Moment bounds for ions of spin 1/2 and 1 joined by a ligand at 90°

The cluster has five orbitals and seven electrons, with model parameters in eV:
- ion A: orbital d₁ at ε = 0; U = 4
- ligand L: orbitals x and y at ε = −8; U = 4, J = 0.8
- ion B: orbitals d₁ and d₂ at ε = −2.4; U = 4, J = 0.8
Each atom has Σ εᵢnᵢ + U Σ nᵢ↑nᵢ↓, plus Kanamori's (U − 5J/2)nᵢnⱼ − 2J Sᵢ·Sⱼ + J(c†ᵢ↑c†ᵢ↓cⱼ↓cⱼ↑ + h.c.) for each pair of its orbitals. The hopping −t Σσ (c†ᵢσ cⱼσ + h.c.) has t = 1.06 for A(d₁)–L(x), A(d₁)–L(y) and B(d₁)–L(y); t = −1.06 for B(d₁)–L(x); t = −0.1 for A(d₁)–B(d₁).

E(S) is this finite model's lowest energy with total spin S, measured from −19.2 eV, the rounded minimum without hopping. Do high-degree operators on single atoms or bilinears between atoms give the better lower bound?

Bounds are rounded outwards (lower ones down, upper ones up). Gaps and percentages come from the printed numbers, and those marked ≤ are rounded up.

Writing n(s) for n electrons with spin s, the interacting atoms have these lowest energies at and near their fillings:
- A: 0(0) at 0; 1(1/2) at 0; 2(0) at 4
- L: 2(0) at −12.8; 2(1) at −14.4; 3(1/2) at −16; 4(0) at −16
- B: 1(1/2) at −2.4; 2(0) at −1.6; 2(1) at −3.2; 3(1/2) at 0.8

Without hopping, a lowest state has 1(1/2) on A, 4(0) on L and 2(1) on B, at −16 − 3.2. With it, numerical eigenvectors give E(1/2) ≤ −0.98517 and E(3/2) ≤ −0.98578. For certified lower bounds we minimize ⟨H⟩ over symmetric moments that make ⟨X†Y⟩ positive semidefinite for X and Y in one list for the whole cluster, in a state annihilated by Σnᵢ − 7, by the total Sᶻ − S and S⁺, and by operators that lead to an impossible sector. The list always has 1, c, c† and the bilinears within each atom.

One route adds the bilinears between atoms, which gives the D, Q and G conditions. The other makes each interacting atom's density matrix positive, and adds the spin-½ parts of its cubic operators c†cc and quintic ones c†c†ccc, with adjoints, in which just one orbital, a hopping one, appears an odd number of times. For example, with L's orbitals numbered in order, the commutator of c₁↑ with that atom's energy is −8c₁↑ + 4n₁↓c₁↑ + 1.6n₂↑c₁↑ + 2.4n₂↓c₁↑ − 0.8S⁻₂c₁↓ + 0.8c†₁↓c₂↓c₂↑. Spin dressing adds Sᶻc↑ + S⁻c↓, with an ion's spin and another atom's hopping electron.

constraints | moments for each S | seconds | E(1/2) ≥ | E(3/2) ≥ | gap/|E(1/2)|
atomic density matrices | 127, 127 | 0.2 | −1.260 | −0.9993 | 28%
those + cubic | 277, 277 | 0.6 | −1.0696 | −0.98579 | 8.6%
those + cubic + quintic | 549, 549 | 1.1 | −1.0652 | −0.98579 | 8.1%
DQG | 273, 273 | 0.3 | −0.98519 | −0.98579 | ≤0.01%
DQG + atomic density matrices | 285, 285 | 0.8 | −0.98519 | −0.98579 | ≤0.01%
both routes | 645, 645 | 3.0 | −0.98519 | −0.98579 | ≤0.01%
both + spin dressing | 847, 847 | 5.5 | −0.98519 | −0.98579 | ≤0.01%

For the doublet, which hopping takes down to −0.985 eV, DQG ends within 0.02 meV, while the atomic route leaves 80.03 meV. The trial states put the doublet 0.61 meV above the quartet, and the table proves at least 0.59 meV. These are some uncertified optimal moments for S = 1/2, each rounded on its own, where a hop is Σσ (c†c + h.c.).

mean of | first row | with cubic | DQG | last row | trial state, symmetrized
electrons in A(d₁) | 1.000 | 1.042 | 1.093 | 1.093 | 1.093
electrons in L(x) | 1.954 | 1.890 | 1.916 | 1.916 | 1.916
electrons in L(y) | 1.776 | 1.876 | 1.898 | 1.898 | 1.898
electrons in B(d₁) | 1.000 | 1.061 | 1.093 | 1.093 | 1.093
electrons in B(d₂) | 1.270 | 1.131 | 1.000 | 1.000 | 1.000
spin squared on A | 0.750 | 0.717 | 0.679 | 0.679 | 0.679
spin squared on B | 1.661 | 1.756 | 1.882 | 1.882 | 1.882
hop A(d₁)–L(x) | 0.169 | 0.445 | 0.375 | 0.375 | 0.375
hop A(d₁)–L(y) | 0.870 | 0.516 | 0.445 | 0.445 | 0.445
hop A(d₁)–B(d₁) | −1.375 | −0.164 | −0.141 | −0.141 | −0.141
hop L(x)–B(d₁) | −0.168 | −0.426 | −0.374 | −0.374 | −0.374
spin product of A and B | −0.770 | −0.802 | −0.862 | −0.862 | −0.862

Scaling every hopping changes the comparison as follows, leaving out S = 3/2 (within 1 meV throughout).

S | factor | E(S) ≤ | with cubic | gap | DQG | gap
1/2 | 0.25 | −0.069900 | −0.07056 | 0.94% | −0.069901 | ≤0.01%
1/2 | 0.5 | −0.27134 | −0.2788 | 2.7% | −0.27135 | ≤0.01%
1/2 | 2 | −3.1577 | −3.665 | 16% | −3.1597 | 0.063%
1/2 | 4 | −11.09359 | −11.256 | 1.5% | −11.09373 | ≤0.01%